The best order of 6 unequal inverse-square repellers in a quartic well

6 classical particles move on the x axis: 1 of kind A (charge q = 2, trap energy 0.5x⁴), 3 of kind B (charge q = 6, trap energy 1.5x⁴) and 2 of kind C (charge q = 9, trap energy 2.25x⁴). A pair at distance r adds qq′/r². Find the order in the ground state, and enclose its energy E₀.

Bounds, including the cost of other orders, are rounded outwards (lower ones down, upper ones up), and the closest rival's energy down and its slack up. Percentages come from the printed bounds.

In a fixed order each pair energy is convex in x′ − x, so it lies above its tangent at trial positions, a constant force 2qq′/r³. The particles then decouple. With G the net force on one from the others, minimizing qx⁴/4 − Gx gives E ≥ E_trial − Σ [qx⁴/4 − Gx + ¾(G⁴/q)^(1/3)] for that whole order. Take ABCBCB at −2.8735, −2.0369, −0.9381, 0.1836, 1.3005, 2.4268. For each later particle, a row gives the distance, the pair energy and the force on that particle.
A₁ | 0.8366, 17.1453, 40.9881 | 1.9354, 4.8054, 4.9658 | 3.0571, 1.284, 0.84 | 4.174, 1.0332, 0.495 | 5.3003, 0.4271, 0.1612
B₂ | 1.0988, 44.7256, 81.4081 | 2.2205, 7.3013, 6.5763 | 3.3374, 4.8482, 2.9054 | 4.4637, 1.8068, 0.8096
C₃ | 1.1217, 42.9181, 76.5233 | 2.2386, 16.1634, 14.4406 | 3.3649, 4.7692, 2.8347
B₄ | 1.1169, 43.2878, 77.5141 | 2.2432, 7.1543, 6.3786
C₅ | 1.1263, 42.5682, 75.5895
particle | G | qx³ | slack
A₁ | −47.4501 | −47.453 | 8.4×10⁻⁸
B₂ | −50.7113 | −50.7061 | 1.8×10⁻⁷
C₃ | −7.4247 | −7.43 | 6.0×10⁻⁷
B₄ | 0.0469 | 0.0371 | 7.4×10⁻⁵
C₅ | 19.7656 | 19.7958 | 1.0×10⁻⁵
B₆ | 85.7736 | 85.7538 | 1.9×10⁻⁶
The rows' pair energies sum to 24.695 + 58.6819 + 63.8507 + 50.4421 + 42.5682, and the trap adds 120.1170. The minimum for ABCBCB is therefore in [360.3548, 360.3550].

trial for ABCBCB | lower | upper | gap/E₀
equal spacing 1.1 from −3.05, matched to the equilibrium | 345 | 366 | 5.8%
equilibrium rounded to 0.1 | 357.6 | 361.0 | 0.94%
equilibrium rounded to 0.01 | 360.04 | 360.37 | 0.092%
equilibrium rounded to 0.001 | 360.262 | 360.356 | 0.026%

The closest rival, ACBBCB, taken at −2.831, −1.875, −0.779, 0.212, 1.317, 2.438, has the unbalanced forces −0.1224, 0.2872, −0.2231, 0.082, 0.0341, −0.0794, so it can't go below its energy less its slack, 360.657 − 0.007 = 360.65. Certifying all 30 orders (up to reflection) at their equilibria, in interval arithmetic, took 0.04 s. The table has the lowest 14 and the highest two.
rank | order | spacings | E, at least
1 | ABCBCB | 0.84, 1.10, 1.12, 1.12, 1.13 | 360.3549
2 | ACBBCB | 0.96, 1.10, 0.99, 1.10, 1.12 | 360.657
3 | ACBCBB | 0.96, 1.10, 1.12, 1.10, 1.00 | 361.59
4 | ABCCBB | 0.84, 1.10, 1.26, 1.11, 1.00 | 361.79
5 | ABBCCB | 0.83, 0.98, 1.11, 1.25, 1.13 | 361.80
6 | ACCBBB | 0.96, 1.23, 1.12, 0.98, 0.99 | 361.87
7 | ABCBBC | 0.83, 1.09, 1.11, 0.99, 1.10 | 364.06
8 | ACBBBC | 0.95, 1.09, 0.98, 0.97, 1.09 | 364.58
9 | ABBBCC | 0.83, 0.97, 0.98, 1.11, 1.23 | 364.85
10 | ABBCBC | 0.83, 0.97, 1.10, 1.11, 1.10 | 365.04
11 | BCABCB | 1.11, 0.83, 0.74, 1.09, 1.11 | 366.44
12 | BBCACB | 0.99, 1.09, 0.85, 0.85, 1.12 | 366.60
13 | BACBCB | 0.75, 0.83, 1.11, 1.11, 1.12 | 367.02
14 | BBACCB | 0.99, 0.73, 0.84, 1.23, 1.12 | 368.35
29 | CABBBC | 0.82, 0.72, 0.96, 0.96, 1.08 | 375.33
30 | CBABBC | 1.07, 0.72, 0.72, 0.95, 1.08 | 375.84
The first equilibrium's energy is at most 360.3550. So 360.3549 ≤ E₀ ≤ 360.3550, and the ground state is ABCBCB. Any inequivalent order costs at least 0.30 more, about 0.083% of E₀.